The first gap of a non-separable three-dimensional optical lattice, without searching the zone

An atom in the infinite continuum has H = −(∂x² + ∂y² + ∂z²) + V, of period 2π in each coordinate, with

V = −0.8 C₁ − C₂ − 1.5 C₃ − 0.5 C₄ − 0.5 C₅ + 0.5 C₆ − 0.2 C₇
C₁ = cos x
C₂ = cos y
C₃ = cos z
C₄ = cos x cos z
C₅ = cos y cos z
C₆ = cos x cos y cos z
C₇ = cos 2x cos y cos z

All quantities are dimensionless, and Eₙ(k) is the nth Bloch level. Bound Δ = min E₂(k) − max E₁(k).

Bounds are rounded outwards (lower ones down, upper ones up). Percentages and bounds on Δ come from the printed numbers.

First compare with separable potentials. For factors in [−1, 1], a product falls short of 1 by at most the sum of their shortfalls, and is at most the mean of their squares. Both bounds are exact at the origin:

−1 + cos x + cos z ≤ C₄ ≤ 1/2 + (1/4) cos 2x + (1/4) cos 2z
−1 + cos y + cos z ≤ C₅ ≤ 1/2 + (1/4) cos 2y + (1/4) cos 2z
−2 + cos x + cos y + cos z ≤ C₆ ≤ 1/2 + (1/6) cos 2x + (1/6) cos 2y + (1/6) cos 2z
−2 + cos 2x + cos y + cos z ≤ C₇ ≤ 1/2 + (1/6) cos 4x + (1/6) cos 2y + (1/6) cos 2z
V ≥ V₋ = −1.6 − 0.3 cos x − 0.125 cos 2x − (1/30) cos 4x − 0.5 cos y − (19/120) cos 2y − cos z − (17/60) cos 2z
V ≤ V₊ = 1.65 − 1.3 cos x − (7/60) cos 2x − 1.7 cos y + (1/12) cos 2y − 2.7 cos z + (1/12) cos 2z

Their bands are sums of one-dimensional bands, whose edges are periodic or antiperiodic levels. Leaving out the constants:

axis | V₋: band 1 starts above | V₋: band 2 starts above | V₊: band 1 ends below
x | −0.050 | 0.395 | −0.584
y | −0.129 | 0.481 | −0.817
z | −0.440 | 0.657 | −1.572

So E₁ ≤ 1.65 − 0.584 − 0.817 − 1.572 = −1.323 and, exciting along x, E₂ ≥ −1.6 + 0.395 − 0.129 − 0.44 = −1.774. These bounds overlap, so they don't decide whether there is a gap.

Next put walls at x, y, z = ±π. Every Bloch state is allowed by free (Neumann) walls, and every state within hard (Dirichlet) walls obeys any Bloch condition. So at all k, E₂ is at least the second free level N₂, and E₁ at most the first hard level D₁. The box's states separate by parity. Term by term V ≥ −(0.8×1 + 1×1 + 1.5×1 + 0.5×1 + 0.5×1 + 0.5×1 + 0.2×1) = −5, and subdividing the cell proves V ≥ v = −4.01.

The factor cosⁿ(x/2) vanishes on the walls, and has ⟨−∂x²⟩ = n²/(8n − 4) and ⟨cos hx⟩ = n!²/[(n − h)!(n + h)!]. The product with n = 2, 2 and 3 has kinetic energy 1/3 + 1/3 + 9/20, and ⟨C₁⟩ = 2/3, ⟨C₂⟩ = 2/3, ⟨C₃⟩ = 3/4, ⟨C₄⟩ = 1/2, ⟨C₅⟩ = 1/2, ⟨C₆⟩ = 1/3 and ⟨C₇⟩ = 1/12. So D₁ ≤ −1.558.

N₂ is the least of the second all-even free level and the other parities' lowest ones.

In large bases of sines and cosines, Ritz's method and a Schur complement, with V ≥ −4.01 on the omitted functions, give:

walls | first function | its energy | lowest level | second level
free | 1 | 0 | [−1.671, −1.670] | [−0.106, −0.105]
free | sin(z/2) | 1 | [−0.053, −0.052] | –
free | sin(y/2) | 0.75 | [−0.574, −0.573] | –
free | sin(x/2) | 0.65 | [−0.72192, −0.72191] | –
free | sin(y/2) sin(z/2) | 1.625 | [0.938, 0.939] | –
free | sin(x/2) sin(z/2) | 1.525 | [0.782, 0.783] | –
free | sin(x/2) sin(y/2) | 1.4 | [0.521, 0.522] | –
free | sin(x/2) sin(y/2) sin(z/2) | 2.0875 | [1.747, 1.748] | –
hard | cos(x/2) cos(y/2) cos(z/2) | −1.0875 | [−1.60808, −1.60807] | –

So N₂ ≥ −0.72192, from the sin(x/2) level, D₁ ≤ −1.60807, and Δ ≥ 0.88615. Conversely, E₂ ≤ −0.72191 at k = (1/2, 0, 0) and E₁ ≥ −1.60808 at (1/2, 1/2, 1/2), so Δ ≤ 0.88617. Reflected in the walls, a box's states are Bloch states, and here the walls lose nothing within the precision. Smaller bases, with at least one function for each level, fall short of that upper bound on Δ as follows.

kinetic energy up to | free functions | N₂ ≥ | D₁ ≤ | Δ ≥ | relative shortfall | time
1 | 11 | −3.13 | −1.08 | −2.05 | 331% | 31 ms
2.5 | 35 | −1.47 | −1.08 | −0.39 | 144% | 88 ms
5 | 78 | −0.82 | −1.58 | 0.76 | 14% | 35 ms
10 | 184 | −0.72248 | −1.60770 | 0.88522 | 0.11% | 41 ms
20 | 471 | −0.72192 | −1.60807 | 0.88615 | 0.0023% | 73 ms

Moving one pair of walls to 0 and 2π gives N₂ ≥ −1.637 and D₁ ≤ −0.698 for x; N₂ ≥ −1.648 and D₁ ≤ −0.543 for y; N₂ ≥ −1.665 and D₁ ≤ 0.021 for z. Each of these fails to separate the bands.